Sums of squares for the O'Brien–Fendley chain

Each site n ∈ ℤ has a spin ½, with Pauli matrices Xₙ, Yₙ, Zₙ, and

H = Σₙ [−XₙXₙ₊₁ − Zₙ − 2 (ZₙXₙ₊₁Xₙ₊₂ + XₙXₙ₊₁Zₙ₊₂)].

Bound the ground-state energy per site, e, by writing H as a constant plus squares.

Bounds are rounded outwards (lower ones down, upper ones up), but values after ≈ are rounded to the nearest. Gaps come from the printed numbers.

Term by term, e ≥ −6. Anticommuting terms do better, with a term shared among its translates where that helps: (−X₁X₂Z₃ − Z₂ − X₂X₃Z₄)² = 3 and (−X₁X₂ − Z₁X₂X₃ − Z₂X₃X₄)² = 3, so e ≥ −√3 − √3 ≥ −3.465.

A square A†A has a nonnegative mean, and a Pauli string's lies in [−1, 1]. Write ≃ for equality once summed over translates.
A = 11 − 4Z₃ − 4X₂X₃ − 3Z₁X₂X₃ − 6Z₂X₃X₄ − 3Z₃X₄X₅ has A†A = 207 + 24Z₁ − 88Z₃ − 88X₂X₃ + 24X₄X₅ − 66Z₁X₂X₃ − 132Z₂X₃X₄ − 66Z₃X₄X₅ ≃ 207 − 64Z₁ − 64X₁X₂ − 264Z₁X₂X₃.
B = 10 − 4Z₃ − 4X₃X₄ − 3X₁X₂Z₃ − 5X₂X₃Z₄ − 3X₃X₄Z₅ has B†B = 175 − 80Z₃ + 24Z₅ + 24X₁X₂ − 80X₃X₄ − 60X₁X₂Z₃ − 100X₂X₃Z₄ − 60X₃X₄Z₅ ≃ 175 − 56Z₁ − 56X₁X₂ − 220X₁X₂Z₃.
The summand of H is then ≃ (1/132) A†A + (1/110) B†B − 139/44 − (1/165) Z₁ − (1/165) X₁X₂, so e ≥ −139/44 − 1/165 − 1/165 = −2093/660 ≈ −3.1712.

Matrix-product states of bond dimension χ give e ≤ −2.896 (χ = 2), −2.992 (χ = 4) and −2.994 (χ = 8 to 32). From its unrounded means, the best has ⟨A†A⟩ = 11.6 and ⟨B†B⟩ = 9.1. With their weights these contribute 0.088 + 0.083 = 0.171 to its excess of about 0.177 over −2093/660, and the leftover strings the rest. The best product state found has −2.784, which puts the correlation energy at about 0.210. Gaps to −2.994 below are fractions of that.

A semidefinite program finds the best squares built from all strings, of limited length, in a window of sites, with leftover terms of H bounded by their size:

most factors | most sites spanned | window | strings | e ≥ | gap | time
1 | 1 | 4 | 13 | −5.332 | 11× | 0.01 s
1 | 1 | 12 | 37 | −5.311 | 11× | 0.02 s
2 | 2 | 4 | 40 | −3.347 | 168% | 0.02 s
2 | 2 | 10 | 112 | −3.279 | 136% | 0.09 s
2 | 3 | 6 | 100 | −3.133 | 66% | 0.07 s
3 | 3 | 4 | 112 | −3.340 | 165% | 0.05 s
3 | 3 | 6 | 208 | −3.028 | 16% | 0.5 s
2 | 3 | 10 | 184 | −3.111 | 56% | 0.3 s
3 | 3 | 8 | 304 | −3.016 | 10% | 3 s
3 | 4 | 6 | 397 | −3.024 | 14% | 2 s

So −3.016 ≤ e ≤ −2.994. The lower bound comes from the row (3, 3, 8), by a separate certificate that is not printed.

uncertified mean | best row's optimum | trial state
XₙXₙ₊₁ | 0.559 | 0.572
Zₙ | 0.555 | 0.572
ZₙXₙ₊₁Xₙ₊₂ | 0.475 | 0.463
XₙXₙ₊₁Zₙ₊₂ | 0.475 | 0.463